Electron capture from Li²⁺ (n = 3) into Cl¹⁶⁺ (n = 13)

An electron in ℝ³ has H = −½Δ − 17/r_A − 3/r_B in atomic units, with A and B fixed R apart. In ξ = (r_A+r_B)/R and η = (r_B−r_A)/R, the level 15tσ of ClLi¹⁹⁺ has axial angular momentum m = 0, no node in ξ and 14 nodes in η, and 16uσ has one more in η (the names are those of the united atom). How close do their energies E come for 30 ≤ R ≤ 50?

Bounds are rounded outwards (lower ones down, upper ones up). Percentages and the tables' bounds on the gap come from the printed numbers.

A's n = 13 parabolic state with n₁ = 0, n₂ = 12 has E ≈ −0.8550 − 3/R − 702/(17R²) − 610.5/R³, and B's n = 3 state with n₂ = 2 has E ≈ −1/2 − 17/R − 51/R² − 136/R³. To order 1/R these uncertified curves meet at 14/(60/169) = 39.4, and with all their terms at 39.3. Their combinations have 12 + 2 = 14 or 15 nodes in η.

With E = −2p²/R², 2r_Ar_B(H−E) is the sum of X = −∂(ξ²−1)∂ + p²(ξ²−1) − 20Rξ on ξ > 1 and Y = −∂(1−η²)∂ + p²(1−η²) − 14Rη on |η| < 1. Both levels use X's lowest eigenvalue α, with Y's 15th or 16th β. Those never coincide, so 15tσ and 16uσ can't cross. As α + β grows with p and vanishes at a level, the level is above a trial energy exactly when α + β > 0 there. On Laguerre and Legendre series, X and Y are diagonal plus a sum of squares. Dropping the squares beyond a cut gives exact floors under α and β, and zeroing the coefficients beyond it gives ceilings.
At R = 38.545 and p = 26.982, 15tσ has α ≤ −732.375 and β ≤ 732.367, so α + β ≤ −0.008, and 16uσ has α ≥ −732.38 and β ≥ 732.41, so α + β ≥ 0.03. In Y, 728.0(1−η²) − 539.6η crests at η = −0.37 with the value 828.0, 95.6 above 15tσ's β ≈ 732.4, so the electron has to tunnel from B to A.

At 38.545, cuts at N Laguerre and L Legendre terms give:
N | L | 15tσ | 16uσ | apart by at least | time
3 | 36 | [−1.002, −0.979] | [−0.982, −0.969] | overlap | 30 ms
3 | 39 | [−0.9835, −0.9799] | [−0.9812, −0.9790] | overlap | 40 ms
3 | 42 | [−0.9812, −0.9800] | [−0.9806, −0.9799] | overlap | 40 ms
4 | 42 | [−0.980124, −0.980053] | [−0.979972, −0.979922] | 0.000081 | 40 ms
4 | 46 | [−0.980070, −0.980064] | [−0.979941, −0.979935] | 0.000123 | 40 ms
5 | 46 | [−0.980065, −0.980064] | [−0.979936, −0.979935] | 0.000128 | 40 ms

From 30 to 50 the two trade places. The last column has each one's probability (uncertified) of being on B's side of the crest in Y's potential.
R | 15tσ | 16uσ | gap ≤ | on B
30 | [−1.137, −1.136] | [−1.060, −1.059] | 0.078 | 0.98, 0.09
38.5 | [−0.98063, −0.98062] | [−0.98024, −0.98023] | 0.00040 | 0.97, 0.03
38.53 | [−0.98024, −0.98023] | [−0.98006, −0.98005] | 0.00019 | 0.84, 0.16
38.545 | [−0.9800644, −0.9800643] | [−0.9799358, −0.9799357] | 0.000129 | 0.50, 0.50
38.56 | [−0.97995, −0.97994] | [−0.97977, −0.97976] | 0.00019 | 0.15, 0.85
38.59 | [−0.97977, −0.97976] | [−0.97938, −0.97937] | 0.00040 | 0.03, 0.97
50 | [−0.939, −0.938] | [−0.863, −0.862] | 0.077 | <0.01, >0.99

A table says nothing between its rows, but the product RE falls as R grows, by the virial theorem. So on a stretch [x, y] the gap is at least (y × 16uσ's floor at y − x × 15tσ's ceiling at x)/y. For instance,
on [46.3, 50], (46.3×0.948 − 50×0.863)/50 ≥ 0.0148;
on [43.8, 46.3], (43.8×0.956 − 46.3×0.894)/46.3 ≥ 0.0103;
on [42.1, 43.8], (42.1×0.963 − 43.8×0.918)/43.8 ≥ 0.00762;
on [38.546, 38.5484], (38.546×0.980054 − 38.5484×0.979902)/38.5484 ≥ 9.09×10⁻⁵;
on [38.5436, 38.546], (38.5436×0.980078 − 38.546×0.979927)/38.546 ≥ 8.99×10⁻⁵;
on [38.5411, 38.5436], (38.5411×0.980103 − 38.5436×0.979949)/38.5436 ≥ 9.04×10⁻⁵;
on [32.6, 34.7], (32.6×1.078 − 34.7×1.006)/34.7 ≥ 0.00676;
on [30, 32.6], (30×1.136 − 32.6×1.026)/32.6 ≥ 0.0193.
44 stretches prove a gap of at least 8.00×10⁻⁵, 71 stretches (3.4 s) prove 0.000120, and 128 stretches (6.4 s) prove 0.000127. So the least gap is in [0.000127, 0.000129], which fixes it to 1.6%; its top end is 0.026% of Li²⁺'s n = 3 binding energy.

The slopes of the two series differ by 14/R² + 19.4/R³ − 1424/R⁴ = 0.00914 at R = 38.5. With that, Landau–Zener theory (no bound) gives even odds of capture in one passage at the radial speed π(0.000129)²/(2 ln 2 × 0.00914) = 4.1×10⁻⁶.